When does the well (1 + 2r)/(1 + r)⁵ first bind in the s wave? Pointwise and averaged bounds

Take H = −∇² − g v(r) (ħ = 1, mass ½) in the continuum in three dimensions, with v(r) = (1 + 2r)/(1 + r)⁵. Bound states with ℓ = 0 appear at g = g₁, g₂, …. Write the radial function at zero energy as f/r, and bound g₁ by iterating from f₀ = 1. Compare the start 1 − 1/(1 + r)², and the case of v multiplied by 1/(1 + r)².

Bounds are rounded outwards (lower ones down, upper ones up), and Temple's parameter ρ is rounded down. Errors and gaps come from the printed numbers.

Let h = Gf be the bounded solution of −h″ = v f with h(0) = 0. G has a positive kernel and eigenvalues 1/gⱼ, so g₁ lies between the extremes of f/Gf for any positive f (Collatz–Wielandt). Put fₙ₊₁ = Gfₙ and y = 1 + r.

v f₀ = 2/y⁴ − 1/y⁵
f₁ = 1/4 − 1/(3y²) + 1/(12y³)
f₀/f₁ has its minimum 1/(1/4) = 4 at r = ∞, and diverges at r = 0. Indeed f₀ − 4f₁ = z²(4 − z)/3 ≥ 0, with z = 1/y.
v f₁ = 1/(2y⁴) − 1/(4y⁵) − 2/(3y⁶) + 1/(2y⁷) − 1/(12y⁸)
f₂ = 221/5040 − 1/(12y²) + 1/(48y³) + 1/(30y⁴) − 1/(60y⁵) + 1/(504y⁶)
f₁/f₂ has its minimum (1/4)/(221/5040) = 1260/221 ≈ 5.7014 at r = ∞, and has its maximum, from the slopes, (5/12)/(71/1680) = 700/71 ≈ 9.8592 at r = 0. Indeed f₁ − (1260/221)f₂ = z²(1 − z)(188 + 141z − 111z² + 15z³)/1326 ≥ 0, with z = 1/y.
v f₂ = 221/(2520y⁴) − 221/(5040y⁵) − 1/(6y⁶) + 1/(8y⁷) + 11/(240y⁸) − 1/(15y⁹) + 13/(630y¹⁰) − 1/(504y¹¹)
f₃ = 421/60480 − 221/(15120y²) + 221/(60480y³) + 1/(120y⁴) − 1/(240y⁵) − 11/(10080y⁶) + 1/(840y⁷) − 13/(45360y⁸) + 1/(45360y⁹)
f₂/f₃ has its minimum (221/5040)/(421/60480) = 2652/421 ≈ 6.2993 at r = ∞, and has its maximum, from the slopes, (71/1680)/(1103/181440) = 7668/1103 ≈ 6.9519 at r = 0. Then f₄ is found in the same way, but not written out.

G is symmetric, so aᵢ₊ⱼ = ∫₀^∞ v fᵢ fⱼ dr depends only on i + j, and each aₖ/aₖ₊₁ is a Rayleigh quotient above g₁.
a₀ = 2/3 − 1/4 = 5/12 ≈ 0.4166667
a₁ = 1/6 − 1/16 − 2/15 + 1/12 − 1/84 = 71/1680 ≈ 0.04226190, a₀/a₁ = 700/71 ≈ 9.859155
a₂ = 221/7560 − 221/20160 − 1/30 + 1/48 + 11/1680 − 1/120 + 13/5670 − 1/5040 = 1103/181440 ≈ 0.006079145, a₁/a₂ = 7668/1103 ≈ 6.951949
a₃ ≈ 0.0009167610, a₂/a₃ = 22082060/3330069 ≈ 6.631112
a₄ = 351037/2514758400 ≈ 0.0001395907, a₃/a₄ = 29970621/4563481 ≈ 6.567491

Temple's inequality needs a number ρ ≤ g₂. Here Tr G = ∫ r v dr = 1/4 = 0.25, so g₁ ≤ a₁/a₂ ≤ 6.952 gives g₂ ≥ 1/(1/4 − 1/6.952) ≥ 9.42. With ρ = 9.42, g₁ ≥ (ρaₖ₊₁ − aₖ)/(ρaₖ₊₂ − aₖ₊₁) if the numerator is positive, and k = 2 gives about 0.00255674/0.000398184. The row for fₙ gives the extremes of fₙ₋₁/fₙ, and then Temple's lower and Rayleigh's upper bound from the unrounded moments up to a₂ₙ, each pair with its relative gap.

iterate | least ratio | greatest | gap/g₁ | Temple | Rayleigh | gap/g₁
f₁ | 4.00 | none | open | none | 6.96 | open
f₂ | 5.70 | 9.86 | 64% | 6.42 | 6.568 | 2.3%
f₃ | 6.29 | 6.96 | 10% | 6.5415 | 6.5496 | 0.12%
f₄ | 6.480 | 6.632 | 2.3% | 6.54798 | 6.548464 | 0.0074%

A validated node count gives 6.5483953 < g₁ < 6.5483954, and g₂ ≈ 26.46. Measured from the middle of that interval, the last step divided the least ratio's error by 3.8 and Rayleigh's by 18. Knowing g₂ ≥ 26.4 would raise Temple's bound at f₂ to 6.5464, and cut its error from 2.0% to 0.030%.

Starting instead from f₀ = 1 − 1/(1 + r)²:
v f₀ = 2/y⁴ − 1/y⁵ − 2/y⁶ + 1/y⁷
f₁ = 11/60 − 1/(3y²) + 1/(12y³) + 1/(10y⁴) − 1/(30y⁵)
f₀/f₁ has its minimum 1/(11/60) = 60/11 ≈ 5.4545 at r = ∞, and has its maximum, from the slopes, 2/(11/60) = 120/11 ≈ 10.909 at r = 0. Indeed f₀ − (60/11)f₁ = z²(1 − z)(9 + 4z − 2z²)/11 ≥ 0, with z = 1/y.
v f₁ = 11/(30y⁴) − 11/(60y⁵) − 2/(3y⁶) + 1/(2y⁷) + 7/(60y⁸) − 1/(6y⁹) + 1/(30y¹⁰)
f₂ = 89/3024 − 11/(180y²) + 11/(720y³) + 1/(30y⁴) − 1/(60y⁵) − 1/(360y⁶) + 1/(336y⁷) − 1/(2160y⁸)
f₁/f₂ has its minimum (11/60)/(89/3024) = 2772/445 ≈ 6.2292 at r = ∞, and has its maximum, from the slopes, (11/60)/(7/270) = 99/14 ≈ 7.0714 at r = 0. Indeed f₁ − (2772/445)f₂ = z²(1 − z)(1264 + 948z − 1926z² − 44z³ + 418z⁴ − 77z⁵)/26700 ≥ 0, with z = 1/y.
a₀ = 2/3 − 1/4 − 4/5 + 1/3 + 2/7 − 1/8 = 31/280 ≈ 0.1107143
a₁ = 11/90 − 11/240 − 31/150 + 41/360 + 47/420 − 1/12 − 1/108 + 1/60 − 1/330 = 13771/831600 ≈ 0.01655964, a₀/a₁ = 92070/13771 ≈ 6.685789
a₂ = 15547/6177600 ≈ 0.002516673, a₁/a₂ = 716092/108829 ≈ 6.579974
So a₁/a₂ gives g₁ ≤ 6.580, an error of 0.48% instead of 6.3%, and f₁/f₂ lies between 6.22 and 7.08, a gap of 13% instead of 64%.

For v multiplied by 1/(1 + r)², from f₀ = 1:
v f₀ = 2/y⁶ − 1/y⁷
f₁ = 1/15 − 1/(10y⁴) + 1/(30y⁵)
f₀/f₁ has its minimum 1/(1/15) = 15 at r = ∞, and diverges at r = 0. Indeed f₀ − 15f₁ = z⁴(3 − z)/2 ≥ 0, with z = 1/y.
v f₁ = 2/(15y⁶) − 1/(15y⁷) − 1/(5y¹⁰) + 1/(6y¹¹) − 1/(30y¹²)
f₂ = 191/59400 − 1/(150y⁴) + 1/(450y⁵) + 1/(360y⁸) − 1/(540y⁹) + 1/(3300y¹⁰)
f₁/f₂ has its minimum (1/15)/(191/59400) = 3960/191 ≈ 20.733 at r = ∞, and has its maximum, from the slopes, (7/30)/(23/3300) = 770/23 ≈ 33.478 at r = 0. Indeed f₁ − (3960/191)f₂ = z⁴(1 − z)(219 + 146z + 146z² + 146z³ − 184z⁴ + 36z⁵)/5730 ≥ 0, with z = 1/y.
a₀ = 2/5 − 1/6 = 7/30 ≈ 0.2333333
a₁ = 2/75 − 1/90 − 1/45 + 1/60 − 1/330 = 23/3300 ≈ 0.006969697, a₀/a₁ = 770/23 ≈ 33.47826
a₂ = 2957/10296000 ≈ 0.0002871989, a₁/a₂ = 71760/2957 ≈ 24.26784
a₃ ≈ 0.00001230823, a₂/a₃ ≈ 23.33389
a₄ ≈ 5.312984×10⁻⁷, a₃/a₄ ≈ 23.16632
Tr G = 1/15 ≈ 0.066667 and g₁ ≤ a₁/a₂ ≤ 24.27 allow ρ = 39.2. Temple's quotient at f₂ is about 0.000195284/(8.51867×10⁻⁶), so the moments give 22.92 ≤ g₁ ≤ 23.167, while f₁/f₂ lies between 20.7 and 33.5. These gaps are 1.1% and 55% of the node count's g₁ ≈ 23.12.